Weighted clusters for the spin-1 bilinear-biquadratic model on the line graph of the tungsten carbide net, J = (−1, −1, −1), b = 2

Spins 1 sit on the infinite line graph of the tungsten carbide net (a site on each of its bonds, with two sites joined if those bonds meet). Its 3D cell has six sites (A1 to A6), and A2(0,0,1) is A2 shifted by (0,0,1) cells. Each cell's 30 bonds form three symmetry classes:
class 1, J₁ = −1: A1–A2, A1–A2(0,0,1), A3–A5, A3–A5(0,0,−1), A4–A6, A4–A6(0,0,−1) (making chains)
class 2, J₂ = −1: A1–A3, A1–A3(1,0,1), A1–A4, A1–A4(1,1,1), A2–A5, A2–A5(1,0,−1), A2–A6, A2–A6(1,1,−1), A3–A6, A3–A6(0,1,−1), A4–A5, A4–A5(0,−1,−1) (making a connected net)
class 3, J₃ = −1: A1–A5, A1–A5(1,0,0), A1–A6, A1–A6(1,1,0), A2–A3, A2–A3(1,0,0), A2–A4, A2–A4(1,1,0), A3–A4, A3–A4(0,1,0), A5–A6, A5–A6(0,1,0) (making sheets)
H = Σ J [Sᵢ·Sⱼ + b (Sᵢ·Sⱼ)²] counts each bond once, with b = 2 and ħ = 1. Bound the ground-state energy per site, e.

Bounds are rounded outwards (lower ones down, upper ones up), and a tiny safety margin can shift even round values. Gaps and percentages come from the printed numbers.

Let c₁, c₂, c₃ be the means of ⟨S·S⟩ over each class and q₁, q₂, q₃ those of ⟨(S·S)²⟩ over each class. Then e = −c₁ − 2c₂ − 2c₃ − 2q₁ − 4q₂ − 4q₃. One bond has S·S = −2, −1, 1 at total spin 0, 1, 2, with levels −6, −1, −3. Term by term, e ≥ −5 × 6 = −30.0000.

Any state bounds e from above. These repeat a unit along the given cell vectors, perhaps with commuting or disjoint gates on top, so that interval arithmetic can evaluate them on the infinite lattice.
optimized unit | repeated by | e ≤
six unentangled spins | (1,0,0) (0,1,0) (0,0,1) | −20 + 10⁻⁶
one 6-site cluster | (1,0,0) (0,1,0) (0,0,1) | −20.1860
one 6-site cluster joined by two 3-site gates | (1,0,0) (0,1,0) (0,0,1) | −20.2444

For Anderson's cluster bound, spread one cell's total couplings, −6 for c₁, −12 for c₂, −12 for c₃, −12 for q₁, −24 for q₂ and −24 for q₃, over the matching terms in a cluster, to make an operator W. Averaged over its symmetry copies, ⟨W⟩ = 6e in the ground state, so e ≥ λ/6 for its lowest eigenvalue λ. The weights can be tuned, and other terms added with weights that cancel over equivalent places, since neither changes that average. These are six of 47 clusters tried with tuned weights, each the best trade-off of bound and simplicity in its size range, except V, picked as a weaker contrast:
I, A1 with three of its ten neighbours: A1, A2, A5, A6
II, A1 with four of its ten neighbours: A1, A5, A6, A3, A4
III, A1 with six of its ten neighbours: A1, A2, A5, A6, A3, A4, A2(0,0,1)
IV, a tetrahedron with two of its 22 neighbours and two further sites: A1, A2, A3, A5, A4, A6, A4(0,0,1), A6(0,0,−1)
V, a class-1 bond with six of its 14 neighbours: A1, A2, A1(0,0,−1), A2(0,0,1), A3(1,0,1), A5(1,0,−1), A4(1,1,1), A6(1,1,−1)
VI, a tetrahedron with two of its 22 neighbours and four further sites: A1, A2, A3, A5, A4, A6, A3(0,−1,0), A5(0,−1,0), A1(−1,−1,0), A2(−1,−1,0)

The table has certified lower bounds on e, with the number of free weights in brackets. The gap is from a row's best bound to the best trial state's energy, relative to 6.9111, that state's depth below the infinite-temperature energy −40/3.
cluster | sites | bonds by class | equal weights | tuned weights | added pair terms | added four-site terms | gap | seconds
I | 4 | 1+2+3 | −23.3334 | −23.3334 (2) | none free | none free | 45% | <0.1
II | 5 | 2+4+4 | −22.0001 | −22.0001 (6) | none free | −22.0001 (7) | 25% | 0.1
III | 7 | 4+6+6 | −21.6935 | −21.4685 (14) | none free | −21.4685 (31) | 18% | 1
IV | 8 | 5+6+6 | −21.6111 | −21.4683 (8) | none free | −21.4683 (17) | 18% | 1
V | 8 | 3+4+6 | −22.7649 | −22.1819 (4) | −22.1819 (8) | −22.1815 (17) | 28% | 1
VI | 10 | 5+6+12 | −21.6569 | −21.1777 (12) | −21.1471 (14) | not run | 13% | 15
On VI, tuned weights close 34% of the gap from −21.6569 and added pair terms 2.2%. The 7 sites of III beat the 8 of V by 0.713.

Number the sites of VI from 1 to 10. Each row's terms share its weight evenly.
for | terms | equal weight | mean in a ground state of that W | tuned weight
c₁ | 1–2, 3–4 | −2.4 | −0.319 | 0.8
c₁ | 5–6 | −1.2 | −0.252 | −0.7
c₁ | 7–8, 9–10 | −2.4 | −0.924 | −6.1
c₂ | 1–3, 2–4 | −4 | −0.540 | −3.7
c₂ | 1–5, 2–6, 3–6, 4–5 | −8 | −0.453 | −8.3
c₃ | 1–4, 2–3 | −2 | −0.264 | 5.7
c₃ | 1–6, 2–5, 3–5, 4–6 | −4 | −0.226 | 16.5
c₃ | 5–7, 5–10, 6–8, 6–9 | −4 | −0.165 | −42.7
c₃ | 7–10, 8–9 | −2 | −0.656 | 8.5
q₁ | 1–2, 3–4 | −4.8 | 2.302 | −1.8
q₁ | 5–6 | −2.4 | 2.230 | −4.5
q₁ | 7–8, 9–10 | −4.8 | 2.882 | −5.7
q₂ | 1–3, 2–4 | −8 | 2.533 | −6.2
q₂ | 1–5, 2–6, 3–6, 4–5 | −16 | 2.437 | −17.8
q₃ | 1–4, 2–3 | −4 | 2.257 | 3.8
q₃ | 1–6, 2–5, 3–5, 4–6 | −8 | 2.214 | 8.5
q₃ | 5–7, 5–10, 6–8, 6–9 | −8 | 1.984 | −46.5
q₃ | 7–10, 8–9 | −4 | 2.577 | 10.2
Equal weights let q₃ be 1.984 on 5–7 but 2.577 on the equivalent 7–10. Tuning gives these two terms the weights −12 and 5.1, and both means become 2.208 in a mixture of the tuned W's lowest states. For total Sᶻ = 0, 1, 2, 3, 4, W's lowest levels are −127.0817, −127.0279, −127.0279, −126.3202, −125.1137, and no other sector goes below the least of them. With these rounded weights, interval Cholesky factorization proves W ≥ −127.0818, so e ≥ −21.1803. The table's −21.1777 comes from a separate certificate, with the weights tuned to seven decimals.

That optimum still tells apart operators that the lattice makes equivalent. Added terms equalize the set below, the best of up to four tried, using one of the two further free weights.
added terms | mean beforehand | weight
(S·S)² on 5–8, 5–9, 6–7, 6–10 | 2.151 | −1.7
(S·S)² on 7–9, 8–10 | 2.371 | 1.7
The 18 earlier weights are now −1.4, −0.3, −4.3, −1.3, −10.7, 6.9, 16.2, −42.2, 7.1, −4, −5.3, −2.7, −3.9, −20.1, 4.8, 8.3, −46.3, 9.2. With this rounding, W ≥ −126.9088, so e ≥ −21.1515, a gain of 0.0288. The table's −21.1471 comes from a separate certificate, with all 14 free weights tuned to seven decimals.

The best lower bound is the table's entry for VI with added pair terms, whose certificate isn't printed. So −21.1471 ≤ e ≤ −20.2444, which is 0.2444 to 1.1471 below the unentangled state's −20.
uncertified mean | optimum of cluster VI | best trial state | difference × coefficient in e
c₁ | −0.3667 | −0.1028 | −0.2639
c₂ | −0.2047 | −0.0836 | −0.2422
c₃ | −0.2042 | −0.0836 | −0.2412
q₁ | 2.3666 | 2.0844 | 0.5644
q₂ | 2.2000 | 2.0641 | 0.5436
q₃ | 2.1995 | 2.0641 | 0.5416
The last column adds up to 0.9023, which differs from cluster VI's gap of 0.9027 as its optimum's means are only approximate.

Retuning cluster IV, without added terms, at other values of b gives these bounds, beside some of its uncertified means:
b | e ≥ | q₁ | q₂ | q₃
0.5 | −7.5001 | 1.00 | 1.00 | 1.00
1 | −10.0001 | 1.78 | 1.78 | 1.78
1.5 | −15.7275 | 2.26 | 2.30 | 2.30
2.5 | −27.2143 | 2.24 | 2.31 | 2.31
3 | −32.9629 | 2.24 | 2.32 | 2.32
4 | −44.4639 | 2.23 | 2.32 | 2.32
Used as a trial state at another b, the original ground state has energy e + (−q₁ − 2q₂ − 2q₃)(b − 2), which can't be below that row's bound. Since e ≤ −20.2444, b = 4 gives q₁ + 2q₂ + 2q₃ ≤ (−44.4639 + 20.2444)/(−2) ≤ 12.110 and b = 1 gives q₁ + 2q₂ + 2q₃ ≥ (−10.0001 + 20.2444)/1 ≥ 10.244.